Lower bounds from smaller clusters, for a biexciton with hole masses 1.5 and 1 and electron masses 5 and 1

Four point charges move in continuous three-dimensional space, with H = Σ pᵢ²/2mᵢ + Σᵢ<ⱼ qᵢqⱼ/rᵢⱼ and ħ = 1. Particles 1 to 4 have charges −1, +1, +1, −1 and masses 5, 1.5, 1, 1. E is the bottom of the spectrum, at zero total momentum. Labels such as 12 name groups of particles. Bound E by splitting H.

Bounds are rounded outwards (lower ones down, upper ones up), with the hydrogen molecules' inverse masses rounded down. Gaps, and percentages of them, come from the printed numbers.

If H is split into pieces, E is at least the sum of their ground energies. An attraction −g/r with kinetic energy νk²/2, where the momentum k is conjugate to the separation, has the ground energy −g²/(2ν). An isolated pair has ν = 1/mᵢ + 1/mⱼ:
attracting pairs | g | ν | energy alone
12 | 1 | 13/15 | −15/26
13 | 1 | 1.2 | −5/12
24 | 1 | 5/3 | −0.3
34 | 1 | 2 | −0.25

Drop the repulsions (14, 23) and divide each particle's kinetic energy equally among its attractions. Rounded down, the pairs get ν₁₂ = 13/30; ν₁₃ = 0.6; ν₂₄ = 5/6; ν₃₄ = 1, so E ≥ −½[1/(13/30) + 1/0.6 + 1/(5/6) + 1/1] ≥ −3.0872. Better, particle 1 gives 0.62 to 12 and 0.38 to 13; 2 gives 0.89 to 12 and 0.11 to 24; 3 gives 0.64 to 13 and 0.36 to 34; 4 gives 0.64 to 24 and 0.36 to 34. Then ν₁₂ = 0.7173; ν₁₃ = 0.716; ν₂₄ = 0.7133; ν₃₄ = 0.72, and E ≥ −½[1/0.7173 + 1/0.716 + 1/0.7133 + 1/0.72] ≥ −2.7908.

At zero total momentum p₁ can be eliminated, and any combination Σcₙpₙ with cⱼ − cᵢ = 1 (and c₁ = 0) is conjugate to the separation of i and j. A semidefinite program picks
k₁₂ = p₂ + 0.21p₃ + 0.42p₄, ν₁₂ = 0.753
k₁₃ = 0.14p₂ + p₃ + 0.33p₄, ν₁₃ = 0.932
k₂₄ = −0.28p₂ + 0.14p₃ + 0.72p₄, ν₂₄ = 1.086
k₃₄ = 0.09p₂ − 0.42p₃ + 0.58p₄, ν₃₄ = 1.177
To three decimals, Σνk² is 0.866p₂² + 1.194p₃² + 1.193p₄² + 0.403p₂·p₃ + 0.404p₂·p₄ + 0.393p₃·p₄, and twice the kinetic energy is 0.867p₂² + 1.2p₃² + 1.2p₄² + 0.4p₂·p₃ + 0.4p₂·p₄ + 0.4p₃·p₄. Unrounded, the latter minus the former is positive semidefinite. So E ≥ −½[1/0.753 + 1/0.932 + 1/1.086 + 1/1.177] ≥ −2.0858.

A triple can also keep part of a repulsion. Each takes a positive part of the kinetic form, which fixes its three ν (rounded here, with their shares of the isolated values; the rest of each is spent in triples that lack that pair). Its energy is at least inf (hφ)/φ for its Hamiltonian h and any φ > 0 (Barta). Here log φ is a polynomial of 255 terms in compactified distances, and Bernstein expansions verify the infimum. With optimized shares:
123: potential −0.55/r₁₂ − 0.69/r₁₃ + 0.67/r₂₃, with ν₁₂ = 0.4396 (51%), ν₁₃ = 0.6779 (56%), ν₂₃ = 0.4680 (28%). Its pair 13 alone would have −0.3512, and the triple is above −0.35464.
124: potential −0.45/r₁₂ − 0.68/r₂₄ + 0.62/r₁₄, with ν₁₂ = 0.4196 (48%), ν₂₄ = 0.8726 (52%), ν₁₄ = 0.1602 (13%). Its pair 24 alone would have −0.2650, and the triple is above −0.26664.
134: potential −0.31/r₁₃ − 0.55/r₃₄ + 0.38/r₁₄, with ν₁₃ = 0.4677 (39%), ν₃₄ = 0.9483 (47%), ν₁₄ = 0.1260 (11%). Its pair 34 alone would have −0.1595, and the triple is above −0.16051.
234: potential −0.32/r₂₄ − 0.45/r₃₄ + 0.33/r₂₃, with ν₂₄ = 0.6066 (36%), ν₃₄ = 0.8343 (42%), ν₂₃ = 0.0448 (2.7%). Its pair 34 alone would have −0.1214, and the triple is above −0.13226.
So E ≥ −0.35464 − 0.26664 − 0.16051 − 0.13226 ≥ −0.9141.

Alternatively, keep all six forces. At each distance R of its nuclei, a hydrogen molecule's electrons lie above the clamped curve W(R), which includes 1/R and is bounded below separately. Let −ε(s) be the resulting lower bound on the nuclear motion sk²/2 + W, so that ε(0) = 1.1746. Reversing all charges, let 2 and 3 play the molecule's electrons, with an inverse mass of at least a = 0.6666, and keep only the relative motion of 1 and 4, whose inverse masses, rounded down, add up to ν = 1.2. Scaling gives s = ν/a ≥ 1.8, and E ≥ −ε/a = −1.0118/0.6666 ≥ −1.5179. Better, give a share θ of the whole potential to this molecule, with a = 0.6666, and the rest to a second, of opposite charges, in which 1 and 4 play the electrons, with inverse mass b = 0.2. What is left lets the nuclei vibrate with s = (1.2 − 2b)/a ≥ 1.2 and (1.6666 − 2a)/b ≥ 1.6. So E ≥ −1.0118θ²/a − 1.0118(1 − θ)²/b, whose maximum, near θ = 0.769, is at least −1.1676. The value ε = 1.0118 isn't set by the well, but is all that is proved about W beyond R = 170.

From above, 200 correlated Gaussians give E ≤ −0.8275, in ball arithmetic. Relative to that energy:
pieces | E ≥ | gap | seconds
pairs, equal shares | −3.0872 | 273% | –
pairs, tuned shares | −2.7908 | 237% | –
pairs, mixed momenta | −2.0858 | 152% | 0.03
triples | −0.9141 | 10% | 76
one hydrogen molecule | −1.5179 | 83% | –
two hydrogen molecules | −1.1676 | 41% | –
Thus −0.9141 ≤ E ≤ −0.8275, from the row for triples. Triples close 93% of the gap that pairs leave.

The rest is uncertified. The triples' own trial energies add up to −0.9075, so up to about 7.6% of their gap comes from bounding them, and the rest from the splitting. With the repulsions dropped, the best triples would give about −2.02. In the Gaussian state the repulsion is 0.159 (14) and 0.163 (23), or 26% of the pairs' gap of 1.2583. Each triple's mean in that state exceeds its bound. The last column is the loss, relative to |E|, of the best splitting without that triple and its copies.
triple | mean | excess, over all copies | loss without it
123 | −0.32725 | 0.02739 | 27%
124 | −0.24033 | 0.02631 | 25%
134 | −0.14468 | 0.01583 | 15%
234 | −0.11528 | 0.01698 | 12%

The relaxations' optimal ⟨1/r⟩, beside the Gaussian state's:
pairs | coupling | pairs' optimum | triples' optimum | Gaussians
12 | −1 | 1.33 | 0.90 | 1.12
13 | −1 | 1.07 | 0.57 | 0.193
14 | +1 | dropped | 0.30 | 0.159
23 | +1 | dropped | 0.28 | 0.163
24 | −1 | 0.921 | 0.46 | 0.172
34 | −1 | 0.850 | 0.46 | 0.492